Order of two Bloch levels at Γ in a face-centred cubic lattice with space group Fm3̄c

A particle in the infinite continuum has H = −∇² + V, with

V = −0.6 C₁ + 1.5 C₂ − 0.4 C₃
C₁ = cos 2x + cos 2y + cos 2z
C₂ = cos 2x cos 2y cos 2z
C₃ = cos 5x cos 3y cos z − cos 5x cos y cos 3z + cyclic

Lengths are in units of a/2π and energies of (2πħ/a)²/2m, for a cube of side a. Reciprocal vectors G = (h, j, l) have integer entries that are all even or all odd, and |G|² = h² + j² + l².

At Bloch vector k = (0, 0, 0), sector A is even under (x, y, z) → (x, −y, z), and odd under (−y, −x + π, z) and (z, y + π, x). Sector B is even under (x, y, −z), and odd under (y + π, x, z) and (x, −y, z). Bound their lowest levels, E_A and E_B, and Δ = E_B − E_A. “+ cyclic” adds the two images, under x → y → z → x, of all the terms before it in its sum.

Bounds and percentage ranges are rounded outwards (lower limits down, upper ones up), and each term in a sum's upper bound is rounded up. Percentages, and bounds on Δ for this V, come from the printed numbers.

Term by term V ≥ −(0.6×3 + 1.5×1 + 0.4×6) = −5.7, and subdividing the cell proves V ≥ v = −2.16.

Sector A has symmetrized waves of kinetic energy 3, 11, 19, …, of which eight are needed.

function | kinetic energy t | mean square
f₁ = cos x cos y cos z | 3 | 1/8
f₂ = cos 3x cos y cos z + cyclic | 11 | 3/8
f₃ = cos 3x cos 3y cos z + cyclic | 19 | 3/8
f₄ = cos 4x cos 2y − cos 4x cos 2z + cyclic | 20 | 3/2
f₅ = cos 3x cos 3y cos 3z | 27 | 1/8
f₆ = cos 6x cos 2y − cos 6x cos 2z + cyclic | 40 | 3/2
f₇ = cos 6x cos 4y − cos 6x cos 4z + cyclic | 52 | 3/2
f₈ = cos 6x cos 4y cos 2z − cos 6x cos 2y cos 4z + cyclic | 56 | 3/4

C₁f₁ = (3/2) f₁ + (1/2) f₂
C₂f₁ = (1/8) f₁ + (1/8) f₂ + (1/8) f₃ + (1/8) f₅
C₃f₁ = (1/8) f₄ + (1/8) f₆ + (1/8) f₇ + (1/8) f₈
Vf₁ = −0.7125 f₁ − 0.1125 f₂ + 0.1875 f₃ − 0.05 f₄ + 0.1875 f₅ − 0.05 f₆ − 0.05 f₇ − 0.05 f₈

So f₁ has energy θ = 3 − 0.7125 = 2.2875, and squared couplings (after normalization) w₂ = 0.1125²×3 = 243/6400, w₃ = 0.1875²×3 = 27/256, w₄ = 0.05²×12 = 0.03, w₅ = 0.1875² = 9/256, w₆ = 0.05²×12 = 0.03, w₇ = 0.05²×12 = 0.03 and w₈ = 0.05²×6 = 0.015. W = V − v is nonnegative with mean 1.4475 in f₁, so Cauchy–Schwarz gives W ≥ |Wf₁⟩⟨Wf₁|/⟨f₁, Wf₁⟩ (Aronszajn). This rank-one term lifts the lowest level of −∇² + v from 0.84 to at least E, for any E between that and the next level, 8.84, at which Σ w/(t + v − E) ≤ 1.4475²/(E − 0.84) − 1.4475. At E = 2.269 the left side is (243/6400)/6.571 + (27/256)/14.571 + 0.03/15.571 + (9/256)/22.571 + 0.03/35.571 + 0.03/47.571 + 0.015/51.571 ≤ 0.0058 + 0.0073 + 0.0020 + 0.0016 + 0.0009 + 0.0007 + 0.0003 = 0.0186 and the right is at least 0.0187, so E_A ≥ 2.269. V averages −0.3 in f₃, so f₁ + u f₃ has energy (2.2875 + 1.125 u + 56.1 u²)/(1 + 3 u²), and u = −0.011 gives E_A ≤ 2.282.

Sector B starts at t = 3, 11, 11, …, of which 15 are needed.

function | t | mean square
g₁ = sin x sin y cos z | 3 | 1/8
g₂ = sin 3x sin y cos z + sin x sin 3y cos z | 11 | 1/4
g₃ = sin x sin y cos 3z | 11 | 1/8
g₄ = sin 3x sin 3y cos z | 19 | 1/8
g₅ = sin 3x sin y cos 3z + sin x sin 3y cos 3z | 19 | 1/4
g₆ = sin 4x sin 2y − sin 2x sin 4y | 20 | 1/2
g₇ = sin 4x sin 2y cos 2z − sin 2x sin 4y cos 2z | 24 | 1/4
g₈ = sin 3x sin 3y cos 3z | 27 | 1/8
g₉ = sin 4x sin 2y cos 4z − sin 2x sin 4y cos 4z | 36 | 1/4
g₁₀ = sin 6x sin 2y − sin 2x sin 6y | 40 | 1/2
g₁₁ = sin 6x sin 2y cos 2z − sin 2x sin 6y cos 2z | 44 | 1/4
g₁₂ = sin 6x sin 4y − sin 4x sin 6y | 52 | 1/2
g₁₃ = sin 6x sin 4y cos 2z − sin 4x sin 6y cos 2z | 56 | 1/4
g₁₄ = sin 6x sin 2y cos 4z − sin 2x sin 6y cos 4z | 56 | 1/4
g₁₅ = sin 4x sin 2y cos 6z − sin 2x sin 4y cos 6z | 56 | 1/4

C₁g₁ = −(1/2) g₁ + (1/2) g₂ + (1/2) g₃
C₂g₁ = (1/8) g₁ − (1/8) g₂ + (1/8) g₃ + (1/8) g₄ − (1/8) g₅ + (1/8) g₈
C₃g₁ = (1/8) g₆ + (1/4) g₇ + (1/4) g₉ − (1/8) g₁₀ − (1/4) g₁₁ + (1/8) g₁₂ + (1/8) g₁₃ − (1/8) g₁₄ + (1/8) g₁₅
Vg₁ = 0.4875 g₁ − 0.4875 g₂ − 0.1125 g₃ + 0.1875 g₄ − 0.1875 g₅ − 0.05 g₆ − 0.1 g₇ + 0.1875 g₈ − 0.1 g₉ + 0.05 g₁₀ + 0.1 g₁₁ − 0.05 g₁₂ − 0.05 g₁₃ + 0.05 g₁₄ − 0.05 g₁₅

Here θ = 3 + 0.4875 = 3.4875, and w₂ = 0.4875²×2 = 0.4753125, w₃ = 0.1125² = 81/6400, w₄ = 0.1875² = 9/256, w₅ = 0.1875²×2 = 0.0703125, w₆ = 0.05²×4 = 0.01, w₇ = 0.1²×2 = 0.02, w₈ = 0.1875² = 9/256, w₉ = 0.1²×2 = 0.02, w₁₀ = 0.05²×4 = 0.01, w₁₁ = 0.1²×2 = 0.02, w₁₂ = 0.05²×4 = 0.01, w₁₃ = 0.05²×2 = 0.005, w₁₄ = 0.05²×2 = 0.005 and w₁₅ = 0.05²×2 = 0.005. Now W has mean 2.6475, and E = 3.38 lies between 0.84 and 8.84. The sum is (3123/6400)/5.46 + (27/256)/13.46 + 0.01/14.46 + 0.02/18.46 + (9/256)/21.46 + 0.02/30.46 + 0.01/34.46 + 0.02/38.46 + 0.01/46.46 + 0.015/50.46 ≤ 0.090 + 0.008 + 0.001 + 0.002 + 0.002 + 0.001 + 0.001 + 0.001 + 0.001 + 0.001 = 0.108, against 2.6475²/2.54 − 2.6475 ≥ 0.112, so E_B ≥ 3.38. V averages 0.1875 in g₂, so g₁ + u g₂ has energy (3.4875 − 1.95 u + 22.375 u²)/(1 + 2 u²), and u = 0.063 gives E_B ≤ 3.43.

So far 1.098 ≤ Δ ≤ 1.161, which already puts A lower. Now let P project on a sector's n functions of least kinetic energy, listed above or not. Ritz's upper bound ignores the rest. Schur's lower bound keeps the couplings to them, but lowers V to −2.16 among them. Aronszajn's lowers W = V + 2.16 ≥ 0 to WP(PWP)⁻¹PW, and also bounds the second level, which Temple's inequality needs.

sector | n | Ritz (upper) | Schur | Aronszajn | Temple | (upper − best lower)/splitting | time
A | 1 | 2.288 | 2.269 | 2.269 | 2.244 | 1.7% | 5 ms
A | 3 | 2.2770 | 2.2715 | 2.2716 | 2.2600 | 0.47% | 5 ms
A | 7 | 2.2738 | 2.2719 | 2.2719 | 2.2646 | 0.17% | 5 ms
A | 16 | 2.2720077 | 2.2720058 | 2.2720059 | 2.2719929 | 0.00016% | 7 ms
B | 1 | 3.488 | 3.384 | 3.388 | 3.350 | 8.8% | 4 ms
B | 3 | 3.425 | 3.410 | 3.410 | 3.390 | 1.3% | 5 ms
B | 7 | 3.4156 | 3.4115 | 3.4115 | 3.3996 | 0.36% | 5 ms
B | 17 | 3.4129 | 3.4117 | 3.4117 | 3.4064 | 0.11% | 7 ms
B | 40 | 3.4118181 | 3.4118151 | 3.4118152 | 3.4117886 | 0.00025% | 12 ms

Hence 1.1398075 ≤ Δ ≤ 1.1398122, and A is lower. Among all the levels at this k (uncertified), E_A is band 2 and E_B is shared by bands 6 to 8.

First-order perturbation theory gives Δ = 1.2. Second order gives 2.2875 − (243/6400)/8 − (27/256)/16 − 0.03/17 − (9/256)/24 − 0.03/37 − 0.03/49 − 0.015/53 ≈ 2.271226 for A, which is provably too low, by 0.068% to 0.069% of |Δ|. For B it gives 3.4875 − (3123/6400)/8 − (27/256)/16 − 0.01/17 − 0.02/21 − (9/256)/24 − 0.02/33 − 0.01/37 − 0.02/41 − 0.01/49 − 0.015/53 ≈ 3.415055, which is provably too high, by about 0.28% of |Δ|.

With λV in place of V, the two unrounded second-order sums predict Δ ≈ 1.2 λ − 0.05617 λ².

λ | predicted | certified Δ
−1 | −1.26 | [−1.26, −1.25]
0.25 | 0.296 | [0.296, 0.297]
0.5 | 0.586 | [0.585, 0.586]
1 | 1.14 | [1.13, 1.14]
2 | 2.18 | [2.14, 2.15]
4 | 3.90 | [3.71, 3.72]